From DQ towards DQG, one inequality at a time: triplet FeSi, (10e, 8o)

The bond length is set to 2.13 Å. H is the Coulomb Hamiltonian of 10 electrons in the 8 natural orbitals of a ³A₂ CASSCF/def2-SVP solution, with 15 inner orbitals (9 a₁, 3 b₁, 3 b₂) kept full. This finite model is defined by its integrals in double precision, and its lower bounds say nothing about the continuum.

Orbitals (C2v labels; main atomic weights):
1 (a₁): σ; Si 3s 80%, Fe 3d 14%
2 (a₁): σ*; Fe 3d 84%, Si 3s 13%
3 (b₁), 4 (b₂): π; Fe 3d 60%, Si 3p 38%
5 (a₁), 6 (a₂): Fe 3dδ
7 (b₁), 8 (b₂): π*; Si 3p 56%, Fe 3d 40%

The determinant Φ with occupations |22221100⟩ and unpaired spins up lies at −1550.7124 hartree. E is H's lowest triplet eigenvalue, in millihartree (mEh) from there, and −E will be called the correlation energy. Starting from the DQ lower bound, how much does each short violated inequality of type G buy?

Energy bounds are rounded outwards (lower ones down, upper ones up). The gaps and percentages that follow come from the printed numbers.

⟨H⟩ is linear in the one- and two-electron density matrices (the moments), so its minimum under conditions that every state obeys is a lower bound, here certified in interval arithmetic. The minimizing moments are called the optimum. With annihilators a, occupations n = a†a and their total N, ⟨B†B⟩ ≥ 0 for any linear combination B of monomials aa (D), a†a† (Q) or a†a (G). With S_z = S = 1, the sum rules are ⟨X(N↑ − 6)⟩ = ⟨X(N↓ − 4)⟩ = ⟨XS₊⟩ = 0 for X = 1 or a†a.

Full CI (378 ³A₂ functions) gives a state Ψ with the leading weights |22221100⟩ 0.366, |22121110⟩ 0.122, |22211101⟩ 0.122, |22111111⟩ 0.096, |22201102⟩ 0.085, |22021120⟩ 0.085 and occupations 1.999, 1.996, 1.412, 1.412, 1.002, 1.002, 0.589, 0.589. With such a weight, Φ may lie well above the Hartree–Fock determinant, which would make relative gaps look smaller. Another triplet lies only about 28 mEh higher, so an optimum may resemble a mixture of states more than Ψ. Ψ proves E ≤ −289.7 and is numerically exact, so a lower bound's gap to that is its own slack. DQ gives E ≥ −1270.6, a gap of 339% of the correlation energy, and DQG gives E ≥ −313.9 (8.4%, in 0.9 s). Each step below finds a few monomials that expose a violation in the last optimum, imposes the condition on all their combinations (a small block of its matrix), and minimizes again. Progress is given as a share of the way from DQ to DQG. Moments are uncertified, and those of the DQ optimum include the occupations 1.438, 1.434, 1.283, 1.283, 1.164, 1.164, 1.117, 1.117.

Step 1. The optimum violates G on orbitals 3, 4 [π] and 7, 8 [π*]. Take B₁ = a†₄↓a₇↓ and B₂ = a†₃↓a₈↓.
rounded mean of | Ψ | DQ
B₁†B₁ = (1−n₄↓)n₇↓ = n₇↓ − n₄↓n₇↓ | 0.103 | −0.139
B₂†B₂ = (1−n₃↓)n₈↓ = n₈↓ − n₃↓n₈↓ | 0.103 | −0.139
B₁†B₂ = a†₇↓a₄↓a†₃↓a₈↓ = −a†₃↓a†₇↓a₈↓a₄↓ | 0.004 | 0.601
The last column's −0.139 for B₁ is already impossible, and the cross term makes it worse. For B = B₁ − B₂, ⟨B†B⟩ = −0.139 − 0.139 − 2×0.601 = −1.480, against 0.198 in Ψ. Then E ≥ −1270.0, up by 0.6, and 0.1% of the way.

Step 2. The optimum violates G on orbitals 5, 6 [Fe 3dδ] and 7, 8 [π*]. Take B₁ = a†₆↑a₈↓ and B₂ = a†₅↑a₇↓.
rounded mean of | Ψ | after step 1
B₁†B₁ = (1−n₆↑)n₈↓ = n₈↓ − n₆↑n₈↓ | 0.010 | 0.078
B₂†B₂ = (1−n₅↑)n₇↓ = n₇↓ − n₅↑n₇↓ | 0.010 | 0.078
B₁†B₂ = a†₈↓a₆↑a†₅↑a₇↓ = −a†₅↑a†₈↓a₇↓a₆↑ | 0.000 | 0.259
In the last column the cross term's size exceeds the Cauchy–Schwarz limit √(0.078×0.078) = 0.078. For B = B₁ − B₂, ⟨B†B⟩ = 0.078 + 0.078 − 2×0.259 = −0.362, against 0.020 in Ψ. Then E ≥ −1269.5, up by 0.5, and 0.1% of the way.

Step 3. The optimum violates G on orbitals 2 [σ*] and 6 [Fe 3dδ]. For B = a†₂↓a₆↓, B†B = (1−n₂↓)n₆↓ = n₆↓ − n₂↓n₆↓ has the mean 0.001 in Ψ, but −0.133 in that optimum. Then E ≥ −1269.5, with no visible gain.

Step 4. The optimum violates G on orbitals 2 [σ*] and 5 [Fe 3dδ]. For B = a†₂↓a₅↓, B†B = (1−n₂↓)n₅↓ = n₅↓ − n₂↓n₅↓ has the mean 0.001 in Ψ, but −0.245 in that optimum. Then E ≥ −1268.5, up by 1.0, and 0.2% of the way.

Step 5. The optimum violates G on orbitals 4 [π], 5 [Fe 3dδ] and 8 [π*]. Take B₁ = a†₅↑a₄↓ and B₂ = a†₅↑a₈↓.
rounded mean of | Ψ | after step 4
B₁†B₁ = n₄↓(1−n₅↑) = n₄↓ − n₄↓n₅↑ | 0.031 | 0.125
B₂†B₂ = (1−n₅↑)n₈↓ = n₈↓ − n₅↑n₈↓ | 0.010 | 0.049
B₁†B₂ = (1 − n₅↑)a†₄↓a₈↓ | −0.006 | 0.246
In the last column the cross term's size exceeds the Cauchy–Schwarz limit √(0.125×0.049) = 0.078. For B = B₁ − B₂, ⟨B†B⟩ = 0.125 + 0.049 − 2×0.246 = −0.318, against 0.053 in Ψ. Then E ≥ −1268.5, with no visible gain.

Step 6. The optimum violates G on orbitals 4 [π], 6 [Fe 3dδ] and 8 [π*]. Take B₁ = a†₆↑a₄↓ and B₂ = a†₆↑a₈↓.
rounded mean of | Ψ | after step 5
B₁†B₁ = n₄↓(1−n₆↑) = n₄↓ − n₄↓n₆↑ | 0.031 | 0.110
B₂†B₂ = (1−n₆↑)n₈↓ = n₈↓ − n₆↑n₈↓ | 0.010 | 0.068
B₁†B₂ = (1 − n₆↑)a†₄↓a₈↓ | −0.006 | 0.255
In the last column the cross term's size exceeds the Cauchy–Schwarz limit √(0.110×0.068) = 0.086. For B = B₁ − B₂, ⟨B†B⟩ = 0.110 + 0.068 − 2×0.255 = −0.332, against 0.053 in Ψ. Then E ≥ −1268.3, up by 0.2, and 0.2% of the way.

Step 7. The optimum violates G on orbitals 3 [π], 6 [Fe 3dδ] and 7 [π*]. Take B₁ = a†₆↑a₃↓ and B₂ = a†₆↑a₇↓.
rounded mean of | Ψ | after step 6
B₁†B₁ = n₃↓(1−n₆↑) = n₃↓ − n₃↓n₆↑ | 0.031 | 0.068
B₂†B₂ = (1−n₆↑)n₇↓ = n₇↓ − n₆↑n₇↓ | 0.010 | −0.037
B₁†B₂ = (1 − n₆↑)a†₃↓a₇↓ | −0.006 | 0.296
The last column's −0.037 for B₂ is already impossible, and the cross term makes it worse. For B = B₁ − B₂, ⟨B†B⟩ = 0.068 − 0.037 − 2×0.296 = −0.561, against 0.053 in Ψ. Then E ≥ −1268.2, up by 0.1, and 0.3% of the way.

Step 8. The optimum violates G on orbitals 1 [σ], 2 [σ*] and 6 [Fe 3dδ]. Take B₁ = a†₆↑a₂↓ and B₂ = a†₆↑a₁↓.
rounded mean of | Ψ | after step 7
B₁†B₁ = n₂↓(1−n₆↑) = n₂↓ − n₂↓n₆↑ | 0.091 | 0.054
B₂†B₂ = n₁↓(1−n₆↑) = n₁↓ − n₁↓n₆↑ | 0.091 | −0.048
B₁†B₂ = (1 − n₆↑)a†₂↓a₁↓ | 0.000 | 0.253
The last column's −0.048 for B₂ is already impossible, and the cross term makes it worse. For B = B₁ − B₂, ⟨B†B⟩ = 0.054 − 0.048 − 2×0.253 = −0.500, against 0.182 in Ψ. Then E ≥ −1268.2, with no visible gain.

Step 9. The optimum violates G on orbitals 3 [π], 5 [Fe 3dδ] and 7 [π*]. Take B₁ = a†₅↑a₃↓ and B₂ = a†₅↑a₇↓.
rounded mean of | Ψ | after step 8
B₁†B₁ = n₃↓(1−n₅↑) = n₃↓ − n₃↓n₅↑ | 0.031 | 0.105
B₂†B₂ = (1−n₅↑)n₇↓ = n₇↓ − n₅↑n₇↓ | 0.010 | 0.045
B₁†B₂ = (1 − n₅↑)a†₃↓a₇↓ | −0.006 | 0.277
In the last column the cross term's size exceeds the Cauchy–Schwarz limit √(0.105×0.045) = 0.069. For B = B₁ − B₂, ⟨B†B⟩ = 0.105 + 0.045 − 2×0.277 = −0.404, against 0.053 in Ψ. Then E ≥ −1267.8, up by 0.4, and 0.3% of the way.

Step 10. The optimum violates G on orbitals 3, 4 [π] and 7, 8 [π*]. Take B₁ = a†₈↑a₃↓ and B₂ = a†₄↑a₇↓.
rounded mean of | Ψ | after step 9
B₁†B₁ = n₃↓(1−n₈↑) = n₃↓ − n₃↓n₈↑ | 0.447 | 0.099
B₂†B₂ = (1−n₄↑)n₇↓ = n₇↓ − n₄↑n₇↓ | 0.078 | −0.011
B₁†B₂ = a†₃↓a₈↑a†₄↑a₇↓ = −a†₃↓a†₄↑a₈↑a₇↓ | 0.143 | 0.173
The last column's −0.011 for B₂ is already impossible, and the cross term makes it worse. For B = B₁ − B₂, ⟨B†B⟩ = 0.099 − 0.011 − 2×0.173 = −0.258, against 0.239 in Ψ. Then E ≥ −1267.6, up by 0.2, and 0.3% of the way.

Some later steps, taken in the same way:
step | type | the block's lowest eigenvalue | E ≥ | of the way | gap over −E
15 | G | −0.24 | −1262.3 | 0.9% | 336%
20 | G | −0.14 | −1261.4 | 1.0% | 335%
30 | G | −0.079 | −1254.8 | 1.7% | 333%
40 | G | −0.12 | −1251.4 | 2.0% | 332%

At step 10, withdrawing the block of step 1, 2, 3, 4, 5, 6, 7, 8, 9 or 10 would cost under 0.1, 0.1, 1.1, 1.1, 0.4, 0.4, 0.6, 0.1, 0.5 or 0.2 mEh. After step 40, the whole matrix still has an eigenvalue of −1.4 in G.